Classical Heisenberg spins on the Shastry–Sutherland lattice, with J₁, J₂, J₃, J₅ and J₆

The infinite Shastry–Sutherland lattice has sites (1,−2), (−2,−1), (2,1), (−1,2), repeated with periods (6,0) and (0,6), with metric R² = x² + y². Each site has a classical unit vector S in three dimensions, and H = Σ J Sᵢ·Sⱼ, counting each pair once, with couplings labelled by symmetry class.

class | R² | example | pairs per site
1 | 8 | (4,−1) to (2,1) | 1/2
2 | 10 | (2,1) to (−1,2) | 2
3 | 20 | (−2,−1) to (2,1) | 1
5 | 34 | (1,−2) to (−4,1) | 2
6 | 36 | (−4,1) to (2,1) | 2

Bound the ground-state energy per site, E₀, for (J₁, J₂, J₃, J₅, J₆) = (12, 3, 6, −3, −5), (20, −16, 11, 10, −6), (−6, 5, 3, 1, −1) and (10, 1, −1, 1, 4).

Decimal bounds are rounded outwards (lower ones down, upper ones up). Gaps come from the printed bounds.

The Luttinger–Tisza method relaxes |S| = 1 on every site to ⟨|S|²⟩ = 1 on average. The energy is then a quadratic form in Fourier modes, so E₀ ≥ min λ(k), where λ is the lowest eigenvalue of Λ = ½ Σ J e^(ik·r), summed over the separations r from one sublattice to another. Here k·r = ux + vy, and the sublattices are those of (2,1), (1,−2), (−1,2) and (−2,−1). The nonzero upper entries are
Λ₁₁ = Λ₂₂ = Λ₃₃ = Λ₄₄ = J₆(cos 6u + cos 6v)
Λ₁₂ = Λ₃₄ = (1/2)J₂(e^(i(−u+3v)) + e^(i(−u−3v))) + (1/2)J₅(e^(i(5u+3v)) + e^(i(5u−3v)))
Λ₁₃ = Λ₂₄ = (1/2)J₂(e^(i(3u+v)) + e^(i(−3u+v))) + (1/2)J₅(e^(i(3u−5v)) + e^(i(−3u−5v)))
Λ₁₄ = (1/2)J₁ e^(i(2u−2v)) + (1/2)J₃(e^(i(2u+4v)) + e^(i(−4u−2v)))
Λ₂₃ = (1/2)J₁ e^(i(−2u−2v)) + (1/2)J₃(e^(i(4u−2v)) + e^(i(−2u+4v)))

Symmetric points of the zone, with some exact eigenvalues, are:
k₁ = (0°, 0°): (J₁ − 4J₂ + 2J₃ − 4J₅ + 4J₆)/2, (4J₆ − J₁ − 2J₃)/2 (×2), (J₁ + 4J₂ + 2J₃ + 4J₅ + 4J₆)/2
k₂ = (30°, 0°)
k₃ = (30°, 30°): (J₁ − 2J₃ − 4J₆)/2 (×2), (2J₃ − J₁ − 4J₆)/2 (×2)

For (12, 3, 6, −3, −5), in terms of each class's mean C = ⟨Sᵢ·Sⱼ⟩, the energy per site is E = 6C₁ + 6C₂ + 6C₃ − 6C₅ − 10C₆ ≥ −34. A squared sum of the spins a, b, c, … of a cluster is never negative, and averaging it over the cluster's symmetry images constrains these means. Brackets give the classes of its pairs. Elaborate squares can do better than simple ones, but are listed only where they match the best bound from λ.
On the square a (1,−2), b (−2,−1), c (2,1), d (−1,2) [ab, ac, bd, cd in class 2; ad, bc in 3], ⟨|a + b + c + d|²⟩ = 4 + 8C₂ + 4C₃, so L₁ = 1 + 2C₂ + C₃ ≥ 0.
On the 4-site cluster a (4,−1), b (2,1), c (−1,2), d (1,4) [ab, cd in 1; bc, bd in 2; ac, ad in 5], ⟨|c + d − a − b|²⟩ = 4 + 4C₁ − 4C₂ − 4C₅, so L₂ = 1 + C₁ − C₂ − C₅ ≥ 0. So E + 22 = 6L₁ + 6L₂ + 10(1 − C₆) ≥ 0.
In floating point, λ = −22, −8.4853, 10 at the symmetric points. The least found is −22, at k₁.
Collinear spins at azimuth k·r + φ on the site at r (one φ for each sublattice), with k = (0°, 0°), φ = (0°, 0°, 180°, 180°), all at polar angle 90° (as whenever none is given), have C = (−1, 0, −1, 0, 1) and E = −22. So E₀ = −22. Relative to the size of the upper bound, the gaps were 55% (bonds) and 0 (squares). The lower bound used only ⟨|S|²⟩ = 1, so it holds for every mode. The uniform mode has eigenvalue 2, so at magnetization M, E ≥ −22 + 24M², and a field h ≥ 48, which adds −hM, saturates the spins.

For (20, −16, 11, 10, −6), E = 10C₁ − 32C₂ + 11C₃ + 20C₅ − 12C₆ ≥ −85.
On a (−4,1), b (2,1), c (−1,2), d (1,4) [cd in 1; ac, bc, bd in 2; ad in 5; ab in 6], ⟨|a − b + c + d|²⟩ = 4 + 2C₁ − 2C₂ + 2C₅ − 2C₆, so L₃ = 2 + C₁ − C₂ + C₅ − C₆ ≥ 0.
On a (−2,−1), b (−4,1), c (2,1), d (1,4) [ab in 1; cd in 2; ac in 3; ad, bd in 5; bc in 6], L₄ = ⟨|a + 2b − c + d|²⟩ = 7 + 4C₁ − 2C₂ − 2C₃ + 6C₅ − 4C₆ ≥ 0.
On the sites of L₁, ⟨|b + c − a − d|²⟩ = 4 − 8C₂ + 4C₃, so L₅ = 1 − 2C₂ + C₃ ≥ 0.
On (4,−1), (−1,2), (1,4) [bc in 1; ab, ac in 5], L₆ = ⟨|a + b + c|²⟩ = 3 + 2C₁ + 4C₅ ≥ 0.
On a (1,−2), b (−2,−1), c (−4,1), d (1,4) [bc in 1; ab in 2; ac, bd, cd in 5; ad in 6], L₇ = ⟨|b + c + 2d − a|²⟩ = 7 + 2C₁ − 2C₂ + 6C₅ − 4C₆ ≥ 0. So E + 145/4 = 2L₃ + (3/4)L₄ + (25/2)L₅ + (3/4)L₆ + (7/4)L₇ ≥ 0.
Here λ = −33, −27.8568, 11 at the symmetric points. The least found is −34.3064, at k = (7.5°, 7.5°). A grid of N steps along each reciprocal period misses at most B(2π/N)²/8, where B sums bounds on Λ's second derivatives in those phases. With B = 433/9, the grids N = 8, 64, 8192 (refined only where needed, in interval arithmetic) have the least λ = −34.3064, −34.3064, −34.30636, and so prove E₀ ≥ −38.1, −34.365, −34.3064. The eigenvector there would need |S|² = (0.28, 1.72, 1.72, 0.28) on the sublattices.
Coplanar spins with k = (0°, 8.9°), φ = (0°, 180°, −15.9°, 164.1°) have C = (−0.831954, 0.049587, −0.886712, −0.199715, 0.798112) and E ≤ −33.2318. Noncoplanar spins with k = (7.7°, 7.7°), φ = (0°, 79.3°, −79.3°, 0°) and polar angles (25.1°, 90°, 90°, 154.9°) have C = (−0.813341, 0.123162, −0.748119, −0.181978, 0.818373) and E ≤ −33.7639. So −34.3064 ≤ E₀ ≤ −33.7639. The gaps were 152% (bonds), 7.4% (squares) and 1.6% (Luttinger–Tisza).

For (−6, 5, 3, 1, −1), E = −3C₁ + 10C₂ + 3C₃ + 2C₅ − 2C₆ ≥ −20. Better, E + 14 = 3L₁ + 3(1 − C₁) + 4(1 + C₂) + 2(1 + C₅) + 2(1 − C₆) ≥ 0.
Here λ = −14, −5, −4 at the symmetric points. The least found is −14, at k₁.
Collinear spins with k = (0°, 0°), φ = (0°, 180°, 180°, 0°) have C = (1, −1, 1, −1, 1) and E = −14. So E₀ = −14. The gaps were 43% (bonds) and 0 (squares).

For (10, 1, −1, 1, 4), E = 5C₁ + 2C₂ − C₃ + 2C₅ + 8C₆ ≥ −18.
On a (1,−2), b (−4,1), c (2,1), d (1,4) [ac, cd in 2; ab, bd in 5; ad, bc in 6], ⟨|a + b + c + d|²⟩ = 4 + 4C₂ + 4C₅ + 4C₆, so L₈ = 1 + C₂ + C₅ + C₆ ≥ 0. So E + 14 = 2L₈ + 5(1 + C₁) + (1 − C₃) + 6(1 + C₆) ≥ 0.
Here λ = 4, −5, −14 at the symmetric points. The least found is −14, at k₃.
Coplanar spins with k = (30°, 30°), φ = (0°, 180°, 120°, 180°) have C = (−1, 0, 1, 0, −1) and E = −14. So E₀ = −14. The gaps were 29% (bonds) and 0 (squares).